A two-dimensional positive trion: bounding the mean square distance from particle 3 from both sides by a moment bootstrap

Particles 1, 2 and 3 move in the xy plane with masses 4, 4 and 1 and charges 1, 1 and −1, and their centre of mass is at rest. The distances of 1 and 2 from 3 are a and b, and from each other u. Throughout, ∇² stands for Σ∇ᵢ²/mᵢ and ∇f·∇g for Σ∇ᵢf·∇ᵢg/mᵢ, summed over the moving particles. E is the ground-state energy. In units with ħ = 1, in which the Coulomb energy of unit charges at unit distance is 1,
  H = −∇²/2 + V, with V = −1/a − 1/b + 1/u.
Take it as known from a trial state that E ≤ −1.8666. The trial state's other means are not bounds, however. The task is to bound the mean square distance from particle 3 in the exact state, without a basis set.

The configurations are |a − b| ≤ u ≤ a + b. The cosines of the triangle's angles at 1, 2 and 3 are c₁ = (a² + u² − b²)/(2au), c₂ = (b² + u² − a²)/(2bu) and c = (a² + b² − u²)/(2ab). The lowest state is unique and has no nodes, so it is a function of a, b and u that is symmetric in a and b. With Δ = ∇²,
  |∇a|² = 5/4, |∇b|² = 5/4, |∇u|² = 1/2, ∇a·∇b = c, ∇a·∇u = c₁/4, ∇b·∇u = c₂/4, Δa = 5/(4a), Δb = 5/(4b), Δu = 1/(2u).
The quantity to bound is the mean of O = a²/2 + b²/2. In the trial state, which comes from a large variational calculation, this mean is about 1.3 (computed).

Let ψ be the lowest state, ⟨X⟩ the mean of X with weight |ψ|², and g = ∇ ln ψ. For any function f, ⟨f(H − E)⟩ = 0, which after integrating by parts reads
  ⟨f|g|²/2 + f(V − E) − Δf/4⟩ = 0.
For any vector field Y, integrating by parts gives
  ⟨Y·g + div Y/2⟩ = 0,
where div(h∇v) = ∇h·∇v + hΔv. Here Y and ∇f must stay bounded near the charges, have no jumps, and grow at most like a power, so that no boundary term is left. The bootstrap keeps a few of these identities, forgets that they come from a wave function, and allows any probability distribution of the configuration and of g that satisfies them. The bound is the most extreme mean of any allowed distribution. An identity that this distribution already satisfies can't improve it alone. One that it violates may not either, if other distributions tie with it. To prove a bound, add the identities with multipliers, so that f and Y become sums, and κ multiplies the virial theorem, ⟨|g|²/2 − V′/2⟩ = 0, where V′ is the derivative of V with respect to a dilation, which multiplies each term by its degree in length. Completing the square in g gives
  ⟨f(V − E) − κV′/2 − Δf/4 + div Y/2 − |Y|²/(2(f + κ))⟩ ≤ 0, provided that f ≥ 0 and f + κ ≥ 0.
As f ≥ 0, this stays true with E raised to −1.8666. Call the function in these brackets U. Then if O + U ≥ C everywhere, ⟨O⟩ ≥ C, and if O − U ≤ C everywhere, ⟨O⟩ ≤ C. “Proved” means that this was verified rigorously for all configurations by Bernstein subdivision. Proved bounds are rounded outwards. Limits are for ε → 0⁺, and a vanishing probability can still add to a mean that is large there. The distributions are rounded, so they meet even the kept identities only to within about 3% of their terms.

Each round scans a list of 25 simple identities for single additions, taking each f with its matching Y. It also looks for groups, by adding all the identities up to some degree and, if they gain, dropping the least useful in turn. It sets aside additions that gain too little, are numerically doubtful, or would bring more than 8 new identities or 18 in all. Of the rest it keeps the one with the largest estimate of ln(old gap/new gap)/(n + 1), even if another has a better bound. Here n is the number of identities added, and the gap is to the trial state's mean of O. Any other additions shown are picked afterwards, and only if their bounds are worse and don't nearly tie. The tests on the distributions also come afterwards, and play no part in the choice.

First the lower bound. Start with (1) and (2):
  (1) f = 1: ⟨|g|²⟩/2 − ⟨1/a⟩ − ⟨1/b⟩ + ⟨1/u⟩ − E = 0.
  (2) Y = ∇a + ∇b: ⟨∇a·g⟩ + ⟨∇b·g⟩ + 5⟨1/a⟩/8 + 5⟨1/b⟩/8 = 0.
With f = 0.02 and Y = 0.04∇a + 0.04∇b, ⟨O⟩ ≥ 0.06 is proved.

Round 1. Some of the candidate identities:
  (3) Y = ∇u: ⟨∇u·g⟩ + ⟨1/u⟩/4 = 0.
  (4) f = u: ⟨u|g|²⟩/2 − ⟨1/u⟩/8 + 1 − ⟨u/a⟩ − ⟨u/b⟩ − E⟨u⟩ = 0.
  (5) Y = u∇a + u∇b: ⟨u∇a·g⟩ + ⟨u∇b·g⟩ + ⟨c₁ + c₂⟩/8 + 5⟨u/a⟩/8 + 5⟨u/b⟩/8 = 0.
  (6) Y = u∇u: ⟨u∇u·g⟩ + 1/2 = 0.
  (7) f = a + b: ⟨(a + b)|g|²⟩/2 − 5⟨1/a⟩/16 − 5⟨1/b⟩/16 − 2 − ⟨a/b⟩ + ⟨a/u⟩ − ⟨b/a⟩ + ⟨b/u⟩ − E⟨a + b⟩ = 0.
  (8) Y = a∇b + b∇a: ⟨b∇a·g⟩ + ⟨a∇b·g⟩ + 5⟨a/b⟩/8 + 5⟨b/a⟩/8 + ⟨c⟩ = 0.
  (9) Y = a∇a + b∇b: ⟨a∇a·g⟩ + ⟨b∇b·g⟩ + 5/2 = 0.
  (10) The virial theorem, from ⟨[H, G]⟩ = 0 for the generator G of dilations: ⟨|g|²⟩/2 − ⟨1/a⟩/2 − ⟨1/b⟩/2 + ⟨1/u⟩/2 = 0.
Adding identities to those kept so far would give (computed):
  (7), (8) and (9): ⟨O⟩ ≥ 0.12
  (3): ⟨O⟩ ≥ 0.09
  (10): ⟨O⟩ ≥ 0.17
  (3), (4), (5), (6), (7), (8) and (10): ⟨O⟩ ≥ 0.69
  (4) and (5): no gain (meaning under about 1% of what is left to gain)
Keep (3), (4), (5), (6), (7), (8) and (10). Leaving one of them out would give, for example (computed):
  (3), (4), (5), (6), (7) and (8) alone: ⟨O⟩ ≥ 0.40
  (3), (4), (5), (6), (7) and (10) alone: ⟨O⟩ ≥ 0.31
With f = 0.037 + 0.24a + 0.24b + 0.57u, Y = (0.98 + b + 0.3u)∇a + (0.98 + a + 0.3u)∇b + (2.3u − 1.34)∇u and κ = 1, ⟨O⟩ ≥ 0.67 is proved.
One more round was tried, but did not end in a better proved bound.

Now the upper bound. Start with (1) and (2).
No bound is found with these alone, so the search first adds (11), (12) and (13):
  (11) f = a² + b²: ⟨(a² + b²)|g|²⟩/2 − 5/2 − ⟨a²/b⟩ + ⟨a²/u⟩ − ⟨a⟩ − ⟨b²/a⟩ + ⟨b²/u⟩ − ⟨b⟩ − E⟨a² + b²⟩ = 0.
  (12) Y = a²∇b + b²∇a: ⟨b²∇a·g⟩ + ⟨a²∇b·g⟩ + 5⟨a²/b⟩/8 + 5⟨b²/a⟩/8 + ⟨ac⟩ + ⟨bc⟩ = 0.
  (13) Y = a²∇a + b²∇b: ⟨a²∇a·g⟩ + ⟨b²∇b·g⟩ + 15⟨a⟩/8 + 15⟨b⟩/8 = 0.
With f = 3 + 2.937a² + 2.937b² and Y = (5.3 + 0.17a² + 4.7b²)∇a + (5.3 + 4.7a² + 0.17b²)∇b, ⟨O⟩ ≤ 8.4 is proved.
The allowed distribution with the largest ⟨O⟩ is about this one (computed), which no wave function has:
  probability 0.55 at a = 0.76, b = 0.14, u = 0.62 (in line on the same side of 3), with g = −1.15∇a − 1.69∇b
  probability 0.45 at a = 4.135, b = 0.385, u = 4.52 (in line on opposite sides of 3), with g = −0.17∇a − 1.6∇b
  probability 32ε³ at a = 1/ε + ε, b = ε, u = 1/ε (particle 2 at 3, particle 1 far away, in line on the same side of 3), with g = −0.058∇a − 1.6∇b
  probability 8.5ε⁴ at a = 1/ε² + 1/ε, b = 1/ε, u = 1/ε² (both far away, in line on the same side of 3), with g = −0.058∇a − 1.6∇b

Round 1. Some of the candidate identities, tested on this distribution with E = −1.8666:
  (4) as above.
    Here the left side is 4.29 − 0.12 + 1.00 − 0.94 − 7.72 + 4.43 ≈ 0.94.
  (5) as above.
    Here the left side is 1.76 − 4.83 + 0.11 + 0.59 + 4.82 ≈ 2.45.
  (10) as above.
    Here the left side is 3.11 − 0.42 − 2.55 + 0.49 ≈ 0.63.
  (9) as above.
    Here the left side is 1.27 − 0.57 + 2.50 ≈ 3.20.
Adding identities to those kept so far would give (computed):
  (4) and (5): ⟨O⟩ ≤ 4.0
  (10): ⟨O⟩ ≤ 7.2
  (9): ⟨O⟩ ≤ 3.3
Keep (9). With f = 0.3 + 1.881a² + 1.881b² and Y = (0.5 + 1.9a + 3.01b²)∇a + (0.5 + 1.9b + 3.01a²)∇b, ⟨O⟩ ≤ 3.4 is proved.

Round 2. Some of the candidate identities:
  (14) Y = a∇u + b∇u: ⟨(a + b)∇u·g⟩ + ⟨c₁ + c₂⟩/8 + ⟨a/u⟩/4 + ⟨b/u⟩/4 = 0.
Adding identities to those kept so far would give (computed):
  (6): ⟨O⟩ ≤ 3.25
  (3), (4), (5), (6), (8) and (14): ⟨O⟩ ≤ 2.30
  (10): no gain
Keep (3), (4), (5), (6), (8) and (14). Leaving one of them out would give, for example (computed):
  (3), (4), (5), (6) and (14) alone: ⟨O⟩ ≤ 2.70
  (3), (4), (5), (6) and (8) alone: ⟨O⟩ ≤ 2.58
With f = 0.87 + 2.56u + 1.881a² + 1.881b² and Y = (1.4 + 0.3a + 1.9b + 2.2u + 3.01b²)∇a + (1.4 + 1.9a + 0.3b + 2.2u + 3.01a²)∇b + (−1.5 − 3a − 3b + 6u)∇u, ⟨O⟩ ≤ 2.37 is proved.

Round 3. Some of the candidate identities:
  (15) Y = u²∇u: ⟨u²∇u·g⟩ + 3⟨u⟩/4 = 0.
  (16) f = au + bu: ⟨(au + bu)|g|²⟩/2 − ⟨c₁ + c₂⟩/8 − ⟨a/u⟩/8 − 5⟨u/a⟩/16 − ⟨b/u⟩/8 − 5⟨u/b⟩/16 + ⟨a⟩ − ⟨au/b⟩ − ⟨bu/a⟩ + ⟨b⟩ − 2⟨u⟩ − E⟨au + bu⟩ = 0.
  (17) Y = au∇b + bu∇a: ⟨bu∇a·g⟩ + ⟨au∇b·g⟩ + 5⟨au/b⟩/8 + 5⟨bu/a⟩/8 + ⟨ac₂⟩/8 + ⟨bc₁⟩/8 + ⟨uc⟩ = 0.
  (18) f = ab: ⟨ab|g|²⟩/2 − 5⟨a/b⟩/16 − 5⟨b/a⟩/16 − ⟨a⟩ + ⟨ab/u⟩ − ⟨b⟩ − ⟨c⟩/2 − E⟨ab⟩ = 0.
  (19) Y = ab∇a + ab∇b: ⟨ab∇a·g⟩ + ⟨ab∇b·g⟩ + ⟨a(5 + 2c)⟩/4 + ⟨b(5 + 2c)⟩/4 = 0.
Adding identities to those kept so far would give (computed):
  (15), (16), (17), (18) and (19): ⟨O⟩ ≤ 1.72
  (10): ⟨O⟩ ≤ 2.23
  (7): no gain
Keep (15), (16), (17), (18) and (19). Leaving one of them out would give, for example (computed):
  (15), (16), (17) and (18) alone: ⟨O⟩ ≤ 2.17
  (15), (16), (17) and (19) alone: ⟨O⟩ ≤ 2.19
With f = 0.855 + 1.43u + 1.13a² − 1.67ab + 1.1au + 1.13b² + 1.1bu and Y = (1.37 + 0.31a + 0.5b + 1.5u + 0.186a² − 1.5ab + 1.47b² + 2.1bu)∇a + (1.37 + 0.5a + 0.31b + 1.5u + 1.47a² − 1.5ab + 2.1au + 0.186b²)∇b + (−1.95 − 0.3a − 0.3b + 2.1u + 0.74u²)∇u, ⟨O⟩ ≤ 1.75 is proved.
One more round was tried, but did not end in a better proved bound.

Together, 0.67 ≤ ⟨O⟩ ≤ 1.75.